Sharing the field among bonds: the XYZ model in a field on an infinite two-leg ladder

Each site has a spin ½ with Pauli matrices X, Y, Z, and a string is a product of these. H is the sum of h over all shifts of the site numbers by multiples of 2. Enclose the ground-state energy per cell, e₀, for
  (a) h = 4X₁X₂ − 4X₁X₃ − 4X₂X₄ − Z₁ − Z₂
  (b) h = −8X₁X₂ − 2Y₁Y₂ − 3X₁X₃ + Z₁Z₃ − 3X₂X₄ + Z₂Z₄ − 8Z₁ − 8Z₂
  (c) h = −8X₁X₂ + Z₁Z₂ − 18X₁X₃ − 2Y₁Y₃ − 18X₂X₄ − 2Y₂Y₄ − 15Z₁ − 15Z₂
  (d) h = −2X₁X₂ + Y₁Y₂ + 2Z₁Z₂ − 3X₁X₃ + Z₁Z₃ − 3X₂X₄ + Z₂Z₄ − 6Z₁ − 6Z₂

Bounds are rounded outwards (lower ones down, upper ones up). Percentages come from the rounded numbers as printed.

(a) Giving each term its own lowest eigenvalue, e₀ ≥ −14. On one bond, ZZ = q = ±1 is conserved, so YY = −qXX and the second Z is q times the first. That leaves two anticommuting strings, so xXX + yYY + zZZ with fields −b and −b′ has the lowest level qz − √((x − qy)² + (b + qb′)²), listed below for q = 1 and then −1. Each site's field may be divided among its bonds so as to raise the total. Split h, up to shifts, into the left sides of
  4X₁X₂ − (1/2)Z₁ ≥ min(−√(4² + (1/2)²), −√(4² + (1/2)²)) = −√65/2
  −4X₁X₃ − (1/2)Z₃ ≥ −√65/2
  −4X₂X₄ − (1/2)Z₂ − (1/2)Z₄ ≥ min(−√(4² + 1²), −√(4² + 0²)) = −√17
So e₀ ≥ −√17 − √65 ≥ −12.1854.

For an upper bound, take the state (unnormalized, with Z = 1 on ↑), repeated every two sites:
  7|↑↑⟩ − 6|↑↓⟩ + 6|↓↑⟩ − 6|↓↓⟩ on sites 1 and 2, with ⟨X₁⟩ = 156/157, ⟨Z₁⟩ = ⟨Z₂⟩ = 13/157, ⟨X₂⟩ = ⟨X₁X₂⟩ = −156/157
A term's mean is the product of its parts' means in the blocks. This gives ⟨h⟩ = 4·(−156/157) − 4·(156/157)·(156/157) − 4·(−156/157)·(−156/157) − 13/157 − 13/157 ≤ −12.0385.

Hence −12.1854 ≤ e₀ ≤ −12.0385, a gap of 1.2% of the trial energy's depth below the spectrum's mean (at 0). A ring of 12 sites gives −12.083 (uncertified).

(b) Term by term, e₀ ≥ −34. Split h, up to shifts, into the left sides of
  −8X₁X₂ − 2Y₁Y₂ − 4Z₁ − 4Z₂ ≥ min(−√(6² + 8²), −√(10² + 0²)) = −10
  −3X₁X₃ + Z₁Z₃ − 2Z₁ − 2Z₃ ≥ min(1 − √(3² + 4²), −1 − √(3² + 0²)) = −4
  −3X₂X₄ + Z₂Z₄ − 2Z₂ − 2Z₄ ≥ −4
So e₀ ≥ −18.

Both values of q tie on every bond, as these fields are tuned to make a product state exact. With ⟨Z⟩ = 1/2 and ⟨X⟩ = √3/2 on every site, ⟨h⟩ = −14·(3/4) + 2·(1/4) − 16·(1/2) = −18. The bounds meet, so e₀ = −18.

(c) Term by term, e₀ ≥ −79. Split h, up to shifts, into the left sides of
  −8X₁X₂ + Z₁Z₂ − 3Z₁ − 3Z₂ ≥ min(1 − √(8² + 6²), −1 − √(8² + 0²)) = −9
  −18X₁X₃ − 2Y₁Y₃ − 6Z₁ − 6Z₃ ≥ min(−√(16² + 12²), −√(20² + 0²)) = −20
  −18X₂X₄ − 2Y₂Y₄ − 6Z₂ − 6Z₄ ≥ −20
So e₀ ≥ −49.

With ⟨Z⟩ = 1/3 and ⟨X⟩ = 2√2/3 on every site, ⟨h⟩ = −44·(8/9) + 1/9 − 30·(1/3) = −49. The bounds meet, so e₀ = −49.

(d) Term by term, e₀ ≥ −25. Split h, up to shifts, into the left sides of
  −2X₁X₂ + Y₁Y₂ + 2Z₁Z₂ − 2Z₁ − 2Z₂ ≥ min(2 − √(3² + 4²), −2 − √(1² + 0²)) = −3
  −3X₁X₃ + Z₁Z₃ − 2Z₁ − 2Z₃ ≥ min(1 − √(3² + 4²), −1 − √(3² + 0²)) = −4
  −3X₂X₄ + Z₂Z₄ − 2Z₂ − 2Z₄ ≥ −4
So e₀ ≥ −11.

With ⟨Z⟩ = 1/2 and ⟨X⟩ = √3/2 on every site, ⟨h⟩ = −8·(3/4) + 4·(1/4) − 12·(1/2) = −11. The bounds meet, so e₀ = −11.